A random-field ferromagnet on the square lattice, repeating every 25 sites

The infinite square lattice consists of the integer points (x, y), with metric R² = x² + y². Spins σ = ±1 have H = −Σ J σσ′ − Σ η σ, with bonds on the pairs at R² = 1. The couplings have periods (5,0) and (0,5). Counting x from 0 along each row, the rows y = 0 to 4 of a cell are abcde, fghij, klmno, pqrst, uvwxy. Two letters name a bond, which may cross into the next cell. Unless listed, J = 1 and η = 0.

Sample 1: η = −1 on b, c, e, f, h, r; η = 1 on l, v, y; η = −2 on g, j, n, x; η = −3 on o, p; η = 3 on a, k; η = 4 on s, w.
Sample 2: η = −1 on w; η = 1 on c, d, x; η = −2 on b, g, h, v; η = 2 on n, o, u; η = 3 on i; η = −4 on j, l, q; η = 4 on e, r.
Sample 3: η = 1 on o; η = −2 on m; η = 2 on b; η = −3 on u, x; η = 3 on e, h, s; η = −4 on f; η = 4 on d.
Sample 4: η = −1 on f, n; η = 1 on e, j; η = −2 on a; η = 2 on w; η = −3 on p, s; η = −4 on h, x; η = 4 on d, k, l, m.

Bound each sample's ground-state energy per cell, E₀, over all configurations of the infinite lattice.

Per cell, E = −S + 2W, where S is the sum of the strengths |J| and |η|, and W is that sum over the broken (positive) terms. A path of bonds between opposite fields, written [a…b], must break a bond or an end's field. If such paths are weighted so that those through each term add to at most its strength, their total weight is at most W. Those tried here repeat no letter and have at most 6 terms.

Sample 1 has S = 87. Its shortest candidates have 3 terms ([ab], [ae], [af], [bv], [cw], [ey], [fk], [gl], [ko], [kp], [ns], [rs], [rw], [sx], [wx], [xy]), and the best weights give W ≥ 11. Breaking cw, gl, ko, kp, ns, b, e, f, r, x in every cell (a single letter is a field) would pay for these, but gives [afg] no break. Allowing up to 4, 5 terms (56, 175 candidates) gives 16, 17.
The certificate puts weight 1 on [af], [ab], [ae], [cw], [gl], [kp], [ko], [ns], [rs], [sx], [wx], [gbv], [jey], [jfk], [pts], [hmrw], [puvw]. So E₀ ≥ −87 + 2·17 = −53.
Setting σ = +1 only on s, w breaks cw, ns, rs, rw, st, sx, vw, wx, a, k, l, v, y, so W = 17 and E₀ = −53. The shortest paths proved 65% of W.

Sample 2 has S = 91. Its shortest candidates have 3 terms ([bc], [ch], [cw], [ej], [hi], [ij], [jo], [qr], [rw], [uv], [wx]), and the best weights give W ≥ 8. Breaking ej, hi, ij, jo, qr, uv, c, w in every cell would pay for these, but gives [bcd] no break. Allowing up to 4, 5 terms (41, 152 candidates) gives 15, 17.
The certificate puts weight 1 on [ej], [hi], [ij], [qr], [wx], [bcd], [bae], [chg], [hmn], [jon], [lmr], [rwv], [eyuv], [gfko], [jfau], [lkpu], [otpq]. So E₀ ≥ −91 + 2·17 = −57.
Setting σ = −1 only on a, b, f, g, j, k, l, p, q, v breaks ae, au, bc, ej, gh, ij, jo, ko, lm, pt, pu, qr, uv, vw, h, w, so W = 17 and E₀ = −57. The shortest paths proved 47% of W. A ground state can break terms with spare strength only at zero density, and here these are bg, bv, cw, de, di, dx, gl, in, lq, ns, qv, rs, st, sx, ty, xy, e, i, l, q, r.

Sample 3 has S = 78. Its shortest candidates have 3 terms ([dx], [hm], [sx]), and the best weights give W ≥ 3. Breaking dx, hm, sx in every cell would pay for these, but gives [bgf] no break. Allowing up to 4, 5 terms (19, 54 candidates) gives 11, 12.
The certificate puts weight 1 on [dx], [hm], [sx], [bvu], [bau], [ejf], [eyx], [eaf], [fko], [fgh], [mrs], [styu]. So E₀ ≥ −78 + 2·12 = −54.
Setting σ = +1 on the whole cell breaks f, m, u, x, so W = 12 and E₀ = −54. The shortest paths proved 25% of W.

Sample 4 has S = 88. Its shortest candidates have 3 terms ([ae], [dx], [fj], [fk], [hm], [kp], [mn], [wx]), and the best weights give W ≥ 7. Breaking ae, dx, hm, kp, mn, wx, f in every cell would pay for these, but gives [afk] no break. Allowing up to 4, 5 terms (36, 114 candidates) gives 15, 16.
The certificate puts weight 1 on [ae], [dx], [fk], [hm], [kp], [mn], [wx], [afj], [dih], [dch], [hgl], [lqp], [mrs], [deyx], [kons], [puvw]. So E₀ ≥ −88 + 2·16 = −56.
Setting σ = +1 only on d, k, l, m breaks cd, de, di, dx, fk, gl, hm, ko, kp, lq, mn, mr, e, j, w, so W = 16 and E₀ = −56. The shortest paths proved 44% of W.

All this took 0.2 s, with the cell's paths already listed.